Bounds on the magnetization of the periodic Anderson model on the chain at n = 2

Spin-½ electrons move on an infinite one-dimensional lattice. Each site i also has a second orbital, labelled i′. The bonds are j–(j+1). Each site has two bonds.

  H = −Σ_bonds t T_ij + Σ_sites [U₂ d_i′ + ε′ n_i′ − v T_ii′],

with T_ij = Σ_σ (c†_iσ c_jσ + h.c.), n_i = n_i↑ + n_i↓ and d_i = n_i↑ n_i↓. Here t = 1, U₂ = 2, ε′ = −0.5 and v = 2. There are n = 2 electrons per site. Let m be twice the total Sᶻ per site, and e(m) the lowest energy per site at that m. How large can m be in a ground state, with and without a field term −b m?

Bounds are rounded outwards (lower ones down, upper ones up), and the lines' intercepts down. Percentages come from the printed numbers, and the percentage of saturation is rounded up.

Lower bounds come from Anderson's argument. In a symmetry-averaged state equivalent terms have equal means, so one cell of H − μ Σ (n_i + n_i′) − 2bSᶻ has the same mean as any cluster operator h with the same total coefficient for each type of term. That mean is at least the lowest level of h over all particle numbers. The coefficients are optimized on the sites 0 1, and then on 0 1 2, there with T_ij and S_i·S_j allowed on further pairs (S_i the spin at i), in 0.7 s a point. Upper bounds are from matrix-product states of bond dimension up to 56. The gap between the two is given relative to the energy 0.239 that the lowest trial state gains over uncorrelated sites, filled at random so as to minimize just the on-site terms. These have energy −4.055.

At m = 1/2, with sites numbered from 1 as listed, the coefficients on two sites, at μ = 0.057 and b = 0.996, round to
  h = −2(T_11′ + T_22′)/2 − T_12 + 2(d_1′ + d_2′)/2 − 0.557(n_1′ + n_2′)/2 − 0.057(n_1 + n_2)/2 − 1.992(Sᶻ_1 + Sᶻ_2)/2 − 1.992(Sᶻ_1′ + Sᶻ_2′)/2.
With 0, 1, 2, … electrons the lowest levels are about 0.00, −2.22, −3.55, −4.643, −4.645, −4.40, −3.25, −1.58, 0.77. The proved minimum gives e ≥ −4.6455 + 0.057 × 2 + 0.996 × 0.5 ≥ −4.034.

At m = 3/2, the coefficients on two sites, at μ = 0.075 and b = 3.035, round to
  h = −2(T_11′ + T_22′)/2 − T_12 + 2(d_1′ + d_2′)/2 − 0.575(n_1′ + n_2′)/2 − 0.075(n_1 + n_2)/2 − 6.07(Sᶻ_1 + Sᶻ_2)/2 − 6.07(Sᶻ_1′ + Sᶻ_2′)/2.
The levels are about 0.00, −3.25, −5.61, −6.719, −6.720, −6.694, −5.35, −2.66, 0.70. The proved minimum gives e ≥ −6.7205 + 0.075 × 2 + 3.035 × 1.5 = −2.018.

The table's other lower bounds, including all those on 3 sites, come from separate certificates that are not shown. Unless stated otherwise, what follows uses the better lower bound in each row. Full polarization is m = 2. Each certificate holds at every m, as a line of slope b below e(m).
m | lower bound, 2 sites | lower bound, 3 sites | upper bound | gap | the better bound's line
0 | −4.532 | −4.302 | −4.294 | 3.3% | −4.302
1/2 | −4.034 | −3.843 | −3.718 | 52% | −4.381 + 1.075m
2/3 | −3.868 | −3.651 | −3.508 | 60% | −4.587 + 1.403m
1 | −3.536 | −3.133 | −3.010 | 51% | −4.831 + 1.698m
4/3 | −2.524 | −2.518 | −2.341 | 74% | −5.337 + 2.114m
3/2 | −2.018 | −2.014 | −1.933 | 34% | −6.555 + 3.027m
The fully polarized state is a single product state, with e(2) = −0.5 exactly.

Without a field, no line may lie above a trial energy at the ground state's m. Here the state with m = 0 reaches −4.294, so m ≤ (−4.294 + 4.381)/1.075 ≤ 0.09. That is 5% of saturation at most. By convexity and spin reversal e(0) is the minimum, so full polarization costs at least −0.500 + 4.294 = 3.794 and at most −0.500 + 4.302 = 3.802 per site. To beat the state with m = 3/2, saturation needs b ≥ (−0.500 + 1.933)/0.5 ≥ 2.866.

In a field, m minimizes e − bm. A line a + sm and a trial value Φ of e − bm then require a + (s − b)m ≤ Φ.
  At b = 0.6 the state with m = 0 reaches −4.294, so m ≤ (−4.294 + 4.381)/(1.075 − 0.6) ≤ 0.19.
  At b = 1.2 the state with m = 1/2 reaches −4.318, so m ≥ (−4.318 + 4.302)/(0 − 1.2) ≥ 0.01 and m ≤ (−4.318 + 4.831)/(1.698 − 1.2) ≤ 1.04.
  At b = 1.8 the state with m = 1 reaches −4.810, so m ≥ (−4.810 + 4.381)/(1.075 − 1.8) ≥ 0.59 and m ≤ (−4.810 + 6.555)/(3.027 − 1.8) ≤ 1.43.
  At b = 2.4 the state with m = 4/3 reaches −5.541, so m ≥ (−5.541 + 4.831)/(1.698 − 2.4) ≥ 1.01 and m ≤ (−5.541 + 6.555)/(3.027 − 2.4) ≤ 1.62.

Convexity also brackets the field that holds a given m between chords:
  m = 1/2: b ≥ (−3.843 + 4.294)/0.5 ≥ 0.90 and b ≤ (−3.010 + 3.843)/0.5 ≤ 1.67
  m = 2/3: b ≥ (−3.651 + 4.294)/(2/3) ≥ 0.96 and b ≤ (−3.010 + 3.651)/(1/3) ≤ 1.93
  m = 1: b ≥ (−3.133 + 3.718)/0.5 ≥ 1.17 and b ≤ (−2.341 + 3.133)/(1/3) ≤ 2.38
  m = 4/3: b ≥ (−2.518 + 3.508)/(2/3) ≥ 1.48 and b ≤ (−0.500 + 2.518)/(2/3) ≤ 3.03
  m = 3/2: b ≥ (−2.014 + 3.010)/0.5 ≥ 1.99 and b ≤ (−0.500 + 2.014)/0.5 ≤ 3.03